Dicke model of 2 + 50 qubits with a diamagnetic term

Qubits with Pauli matrices X, Y, Z form groups of N = 2 and 50, and Σₛ sums over group s. They couple to an untruncated mode through q = a + a† and yₛ = ΣₛXᵢ/√Nₛ. In units of a's quantum,
H = a†a + 0.75Σ₁Zᵢ + 2Σ₂Zᵢ + 0.25q² + 0.4qy₁ + 0.6qy₂.
Enclose the ground energy E over all spin sectors, and ⟨q²⟩.

Bounds and percentage ranges are rounded outwards (lower ends down, upper ends up), and product states' energies are rounded up. Gaps and percentage errors come from the printed numbers.

With |A|² = A†A, a†a = |a − a†|²/4 + q²/4 − 1/2, so the commuting coordinates x = (q, y₁, y₂) have the potential xᵀKx/4, with K = [2, 0.8, 1.2; 0.8, 0, 0; 1.2, 0, 0]. The qubits' splittings are Δ = 1.5, 4. If each group were an oscillator (Holstein–Primakoff), the squared frequencies would be the eigenvalues of diag(1, 1.5, 4)(K + diag(0, 1.5, 4)), so z³ − 20.25z² + 65.78z − 43.68 = 0 and z ≈ 0.905, 2.94, 16.4. The unrounded roots estimate E as (Σ√z − 6.5)/2 − 101.5 ≈ −101.39163. A product state with ⟨X⟩ = 0, 0, and each mode in its best Gaussian state, gives E ≤ −101.29289. Ritz's method on 1488 permutation-symmetric states about it gives E ≤ −101.38972, a gain of C ≈ 0.0968.

From below, subtract |A|²/4 for one operator A on each mode and each qubit, as if the ground state were a Gaussian in x.
For a: A = (a − a†) + 1.29q + 0.296y₁ + 0.229y₂. Its commutator leaves (1.29 − 1)/2 = 0.145.
For a qubit of group 1: A = −icY + 1.255(X − y₁/√2) + (0.352q + 1.218y₁ − 0.015y₂)/√2. Its own X has the weight 1.255 + (1.218 − 1.255)/2 = 1.2365, so c = 1.5/1.2365 ≈ 1.2131015 makes the commutator supply 0.75Z. In the sum over the group, Σ(X − y/√N)² = N − y² and its cross terms cancel, so the group costs 2(c² + 1.255²)/4 ≤ 1.52333.
For a qubit of group 2: A = −icY + 2.001(X − y₂/√50) + (0.458q − 0.025y₁ + 1.987y₂)/√50. Its own X has the weight 2.001 + (1.987 − 2.001)/50 = 2.00072, so c = 4/2.00072 ≈ 1.9992803, and the cost is 50(c² + 2.001²)/4 ≤ 100.01404.
Let W's rows be the linear forms in x that end each A. What is left of K is
K + diag(0, 1.255², 2.001²) − WᵀW = [0.002232, 0.000874, −0.000176; 0.000874, 0.00326, 0.000161; −0.000176, 0.000161, 0.003166].
That is positive semidefinite, with the nonzero pivots 0.0022, 0.0029, 0.0031, so E ≥ 0.145 − 1.52333 − 100.01404 = −101.39237.

With more digits, and with parts of W left out:
restriction | lower bound | gap/C | time
no x in the mode's A (adiabatic) | −102.001 | 6.3 | 20 ms
W diagonal | −102.370 | 10 | 20 ms
no q in the qubits' A | −101.578 | 1.9 | 20 ms
no y in the mode's A | −101.447 | 0.59 | 20 ms
no restriction | −101.39027 | 0.0057 | 20 ms
The oscillator estimate is too low by 1.4% to 2.0% of C.

Re-optimized squares give H + 0.05q² ≥ −101.3484 and H − 0.05q² ≥ −101.43556. Subtracting E ≤ −101.38972 and dividing shows 0.8264 ≤ ⟨q²⟩ ≤ 0.9168 in the ground state, where a's vacuum has 1.

With one thing changed, and C taken afresh in each row:
change | product state's ⟨X⟩ | its energy | oscillator estimate | E | gap/C
mode–qubit couplings × 0.25 | 0, 0 | −101.2928932 | −101.2982982 | [−101.2982969, −101.2982939] | 5.6e-4
× 0.5 | 0, 0 | −101.292893 | −101.315020 | [−101.314970, −101.314945] | 0.0011
× 0.75 | 0, 0 | −101.29289 | −101.34481 | [−101.34449, −101.34435] | 0.0027
× 1.5 | 0, 0 | −101.2928 | −101.6036 | [−101.5739, −101.5649] | 0.033
× 2 | 0.932, 0.279 | −102.220 | unstable | [−102.661, −102.475] | 0.73
each N × 4 | 0, 0 | −405.79289 | −405.89163 | [−405.89128, −405.89110] | 0.0018
each N × 20 | 0, 0 | −2029.792893 | −2029.891627 | [−2029.891605, −2029.891520] | 8.6e-4